Quantum energy of a crystal with the square structure at T = 1/2

An infinite planar crystal has lattice vectors (1, 0) and (0, 1), with A of mass 1 at (0, 0). Each pair along a unit vector n has energy ½κ(n·(u − u′))² in its in-plane displacements, with κ = 4 at distance 1, κ = 2 at distance √2 and κ = 1 at distance 2. With ħ and Boltzmann's constant 1, bound W, the excess of the quantum over the classical mean energy per mode.

Bounds are rounded outwards (lower ones down, upper ones up), and the gaps between them come from the printed numbers.

W is the mean of g = T(y coth y − 1), y = √x, over the eigenvalues x = ω² of D, the matrix of force constants. As a sum of 2Tx/(x + ν²) over Matsubara frequencies ν, g(x) has derivatives of alternating sign. Since (a − b)² ≤ 2a² + 2b² for each spring, x is at most twice the highest ω² of one atom with the rest clamped, so x ≤ 28.

Each site has four springs of 4, four springs of 2 and four springs of 1, so its own block of D has eigenvalues 14, 14 and it adds to tr D² 2×14² + 4×16 + 4×4 + 4×1 = 476.

For k = 0, 1, …, the moments mₖ = ⟨xᵏ⟩ begin 1, 14, 238, 4412, 85950, 1729184, 35586988, 744905224. The means of (28 − x)xᵏ begin 14, 154, 2252, 37586, 677416, 12830164.

A Gauss, Radau or Lobatto rule replaces the spectrum by a few weighted nodes with the same moments up to order K, fixing none, one or both ends of x's range as nodes. The others are the roots of a polynomial that is orthogonal under the weight which vanishes at those ends. The rule integrates a Hermite interpolant of g, whose remainder has one sign, so rules with a node at 0 give lower bounds and the others upper bounds.
K = 1: Lobatto gives (1/2) g(0) + (1/2) g(28), so W ≥ 1.072.
   Gauss gives g(14), so W ≤ 1.373.
K = 2: Radau gives (3/17) g(0) + (14/17) g(17), so W ≥ 1.286.
   Radau gives (14/17) g(11) + (3/17) g(28) ≈ 0.958 + 0.379, so W ≤ 1.337.
K = 3: Lobatto gives (279/2252) g(0) + 0.7873 g(1126/77) + (183/2060) g(28) ≈ 0 + 1.1131 + 0.1906, so W ≥ 1.303.
   Gauss, from the roots of 7x² − 180x + 854, gives 0.4132 g((90 − √2122)/7) + 0.5868 g((90 + √2122)/7) ≈ 0.318 + 1.001, so W ≤ 1.319.
K = 4: Radau, from the roots of 1281x² − 38311x + 247589, gives 0.06508 g(0) + 0.465679 g(9.44621) + 0.46924 g(20.461) ≈ 0 + 0.48585 + 0.82691, so W ≥ 1.3127.
   Radau, from the roots of 1953x² − 44849x + 179185, gives 0.3297 g(5.150) + 0.634876 g(17.8137) + 0.03545 g(28) ≈ 0.21734 + 1.02293 + 0.07607, so W ≤ 1.3164.
K = 5: Lobatto, from the roots of 179185x² − 4919598x + 28208359, gives 0.05169 g(0) + 0.3992 g(8.158) + 0.5322 g(19.30) + 0.016872 g(28) ≈ 0 + 0.37428 + 0.90328 + 0.03621, so W ≥ 1.3137.
   Gauss, from the roots of 16113x³ − 601704x² + 6195137x − 14616922, gives 0.1946 g(3.354) + 0.44241 g(12.714) + 0.36299 g(21.275) ≈ 0.0903 + 0.5688 + 0.6558, so W ≤ 1.3149.

Gaps are relative to the last row's midpoint, W ≈ 1.31, and K = 9 is skipped.
K | W ≥ | W ≤ | gap/W
6 | 1.31437 | 1.31469 | 0.024%
7 | 1.314448 | 1.314545 | 0.0074%
8 | 1.314498 | 1.314526 | 0.0021%
10 | 1.3145104 | 1.3145131 | 0.00021%
11 | 1.31451108 | 1.31451186 | 6.0×10⁻⁵%
These rules and 18 exact moments took 0.07 s. The Wigner–Kirkwood series begins 7/3 − 119/45 + 4412/945 − 191/21 ≈ −4.738, with growing terms. At K = 8, knowing only x ≤ 56 gives W ≤ 1.314535, and having no ceiling W ≤ 1.314545, which multiply the gap by 1.3 and 1.7.

The derivatives of √x alternate too, so the K = 11 rules put the zero-point energy per mode at 1.7983 ≤ ⟨ω⟩/2 ≤ 1.8010.